A characteristic polynomial for two electrons on a square

The bonds ⟨ij⟩ are 1–2, 1–4, 2–3, 3–4. An up and a down electron hop with amplitude −t, and have energy U on the same site and V on bonded sites. Enclose the lowest eigenvalue E₀ for
  (a) t = 1; U = −8; V = −1
  (b) t = 1; U = 12; V = −4
  (c) t = 2; U = −4; V = −1
  (d) t = 1; U = 12; V = −2

Bounds are rounded outwards (lower ones down, upper ones up). Percentages come from the rounded numbers as printed.

(a) Let ψ depend on the particles' sites, in the order named. No off-diagonal element is positive, so by Perron–Frobenius some ground state is nonnegative and has every symmetry. Up to the site permutations (1 2 3 4) and (1 3), and exchanging the electrons, the amplitudes (with their weights) are ψ₁ on [1,1] (4), ψ₂ on [1,2] (8), ψ₃ on [1,3] (4). The weight w counts the configurations that share an amplitude. H is symmetric for the squared norm Σ wψ², and ⟨H⟩ = Σ wψ(Hψ)/Σ wψ². On the amplitudes, H acts as
  (Hψ)₁ = −8ψ₁ − 4ψ₂
  (Hψ)₂ = −2ψ₁ − ψ₂ − 2ψ₃
  (Hψ)₃ = −4ψ₂
The sums of the principal minors, size by size, are −8 − 1 = −9; −8; 64. So q(x) = det(x − H) = x³ + 9x² − 8x − 64.

Expand about a whole number just below the spectrum: q(−10 + u) = u³ − 21u² + 112u − 84. The roots u are real because H is Hermitian, and positive because the signs alternate. With cₖ the coefficient of uᵏ, Σ 1/u = −c₁/c₀ and Σ 1/u² = (c₁² − 2c₀c₂)/c₀², and each sum exceeds the term of the lowest root. Σ 1/u = 4/3 gives E₀ ≥ −9.2500 (Newton's step), and Σ 1/u² = (112² − 2·84·21)/84² gives E₀ ≥ −10 + 84/√9016 ≥ −9.1154. The quotient of the sums is a weighted mean of the roots, so E₀ ≤ −10 + 112·84/9016 ≤ −8.9565. The trial state ψ = (7, 2, 1) has Hψ = (−64, −18, −8) and ⟨H⟩ = (−1792 − 288 − 32)/(196 + 32 + 4) = −264/29 ≤ −9.1034.

Hence −9.1154 ≤ E₀ ≤ −9.1034, a gap of 1.1% of the trial energy's depth below the best unsymmetrized configuration (at −8). Numerically (uncertified) E₀ ≈ −9.1068, so the lower bound has 72% of the slack.

(b) Now
  (Hψ)₁ = 12ψ₁ − 4ψ₂
  (Hψ)₂ = −2ψ₁ − 4ψ₂ − 2ψ₃
  (Hψ)₃ = −4ψ₂
The minors add to 12 − 4 = 8; −56 − 8 = −64; −96. So q(x) = x³ − 8x² − 64x + 96.

Now q(−6 + u) = u³ − 26u² + 140u − 24. Σ 1/u = 35/6 gives E₀ ≥ −5.8286, and Σ 1/u² = (140² − 2·24·26)/24² gives E₀ ≥ −6 + 24/√18352 ≥ −5.8229. Their quotient gives E₀ ≤ −6 + 140·24/18352 ≤ −5.8169. The trial state ψ = (2, 9, 6) has Hψ = (−12, −52, −36) and ⟨H⟩ = (−96 − 3744 − 864)/(16 + 648 + 144) = −588/101 ≤ −5.8217.

Hence −5.8229 ≤ E₀ ≤ −5.8217, a gap of 0.066% of the trial energy's depth below the best unsymmetrized configuration (at −4). Numerically E₀ ≈ −5.82278, so the upper bound has 90% of the slack.

(c) Now
  (Hψ)₁ = −4ψ₁ − 8ψ₂
  (Hψ)₂ = −4ψ₁ − ψ₂ − 4ψ₃
  (Hψ)₃ = −8ψ₂
The minors add to −4 − 1 = −5; −28 − 32 = −60; 128. So q(x) = x³ + 5x² − 60x − 128.

Now q(−10 + u) = u³ − 25u² + 140u − 28. Σ 1/u = 5 gives E₀ ≥ −9.8000, and Σ 1/u² = (140² − 2·28·25)/28² gives E₀ ≥ −10 + 28/√18200 ≥ −9.7925. Their quotient gives E₀ ≤ −10 + 140·28/18200 ≤ −9.7846. The trial state ψ = (7, 5, 4) has Hψ = (−68, −49, −40) and ⟨H⟩ = (−1904 − 1960 − 640)/(196 + 200 + 64) = −1126/115 ≤ −9.7913.

Hence −9.7925 ≤ E₀ ≤ −9.7913, a gap of 0.021% of the trial energy's depth below the best unsymmetrized configuration (at −4). Numerically E₀ ≈ −9.79237, so the upper bound has 89% of the slack.

(d) Now
  (Hψ)₁ = 12ψ₁ − 4ψ₂
  (Hψ)₂ = −2ψ₁ − 2ψ₂ − 2ψ₃
  (Hψ)₃ = −4ψ₂
The minors add to 12 − 2 = 10; −32 − 8 = −40; −96. So q(x) = x³ − 10x² − 40x + 96.

Now q(−5 + u) = u³ − 25u² + 135u − 79. Σ 1/u = 135/79 gives E₀ ≥ −4.4149, and Σ 1/u² = (135² − 2·79·25)/79² gives E₀ ≥ −5 + 79/√14275 ≥ −4.3388. Their quotient gives E₀ ≤ −5 + 135·79/14275 ≤ −4.2528. The trial state ψ = (3, 12, 11) has Hψ = (−12, −52, −48) and ⟨H⟩ = (−144 − 4992 − 2112)/(36 + 1152 + 484) = −906/209 ≤ −4.3349.

Hence −4.3388 ≤ E₀ ≤ −4.3349, a gap of 0.17% of the trial energy's depth below the best unsymmetrized configuration (at −2). Numerically E₀ ≈ −4.33513, so the lower bound has 94% of the slack.